Spectral gap of a quantum graph with 14 vertices and 14 wires

The wires are AC, BD, BJ, CE, DF, FH, GI, GM of length 1; AB, AI, CK, DG, FL, IN of length 3. The Hamiltonian is −d²/dx², with ψ continuous and outgoing slopes that add up to zero at each vertex, so λ₁ = 0. Bound the gap λ₂. Does deleting a wire raise it or lower it?

Bounds are rounded outwards (lower ones down, upper ones up). Percentages and ratios come from the printed bounds.

Cutting AC, BJ, CE, CK, DF, FH, FL, GM or IN disconnects the graph, so rearrangement compares it only with an interval of the same length 26 (Nicaise): λ₂ ≥ π²/676 ≥ 0.0146.

From above, take ψ linear on each wire, with A = −3, B = 2, C = −5, D = 3, E = −5, F = 5, G = 0, H = 5, I = −1, J = 2, K = −7, L = 7, M = 0, N = −1.

wire | ℓ | ∫ψ′² | ∫ψ | ∫ψ²
AB | 3 | 25/3 | −3/2 | 7
AC | 1 | 4 | −4 | 49/3
AI | 3 | 4/3 | −6 | 13
BD | 1 | 1 | 5/2 | 19/3
BJ | 1 | 0 | 2 | 4
CE | 1 | 0 | −5 | 25
CK | 3 | 4/3 | −18 | 109
DF | 1 | 4 | 4 | 49/3
DG | 3 | 3 | 9/2 | 9
FH | 1 | 0 | 5 | 25
FL | 3 | 4/3 | 18 | 109
GI | 1 | 1 | −1/2 | 1/3
GM | 1 | 0 | 0 | 0
IN | 3 | 0 | −3 | 3
all | 26 | 76/3 | −2 | 1030/3

With its mean removed, λ₂ ≤ (76/3)/(1030/3 − (−2)²/26) = 247/3346 ≤ 0.07382.

On all such functions, ∫ψ′² − 0.072∫ψ² has the diagonal (1.499, 2.213, 2.213, 2.213, 0.976, 2.213, 2.213, 0.976, 1.499, 0.976, 0.2613, 0.2613, 0.976, 0.2613) and the off-diagonals −1.012 for ℓ = 1 and −0.3693 for ℓ = 3. Of its pivots 1.50, 2.12, 1.50, 1.72, 0.290, 1.61, 2.10, 0.331, 0.687, −0.019, 3.71, 0.013, 0.330, 0.074, one is negative, so these functions' gap exceeds 0.072. The rest of a general ψ vanishes at the vertices, adds its energy without a cross term, and costs at least π²/9. By Cauchy–Schwarz, 1/λ₂ ≤ 1/0.072 + 9/π², so λ₂ ≥ 0.06756. Dividing the wires into equal elements, the same two arguments give:

length | nodes | lower | upper | width/upper | time
1 | 26 | 0.06991 | 0.07042 | 0.72% | 2 ms
1/2 | 52 | 0.06998 | 0.07012 | 0.20% | 3 ms
1/4 | 104 | 0.070003 | 0.070035 | 0.046% | 6 ms
1/8 | 208 | 0.0700076 | 0.0700155 | 0.011% | 20 ms

On a wire of length ℓ, a solution of energy k² is fixed by its end values, which allows an exact count. The number of levels below k² is Σ⌊kℓ/π⌋ plus the number of negative Gaussian pivots of the vertex matrix with diagonal Σ cot kℓ and off-diagonals −1/sin kℓ.

Here every kℓ is below π, so only the pivots count.

k | pivots, A to N | count
0.26459 | 5.66, 8.02, 5.67, 6.51, 1.10, 6.09, 7.94, 1.25, 2.57, −0.087, 12.1, 0.026, 0.937, 0.00098 | 1
0.2646 | 5.66, 8.02, 5.67, 6.50, 1.10, 6.09, 7.94, 1.25, 2.57, −0.087, 12.0, 0.026, 0.933, −0.0035 | 2

The count alone gives 0.0700078 ≤ λ₂ ≤ 0.0700132, and its lower bound is 4.8 times the first one.

Deleting a wire removes both a connection and some length. The same count is repeated for each wire that lies on a loop.

deleted | trial ψ at its vertices | new λ₂ ≥ | new λ₂ ≤ | change of midpoint
AB | −3, 2 | 0.033382 | 0.033383 | −52%
DG | 3, 0 | 0.037520 | 0.037521 | −46%
AI | −3, −1 | 0.037574 | 0.037575 | −46%
BD | 2, 3 | 0.030486 | 0.030487 | −56%
GI | 0, −1 | 0.034207 | 0.034208 | −51%

Among these, the largest fall is 56%, for BD.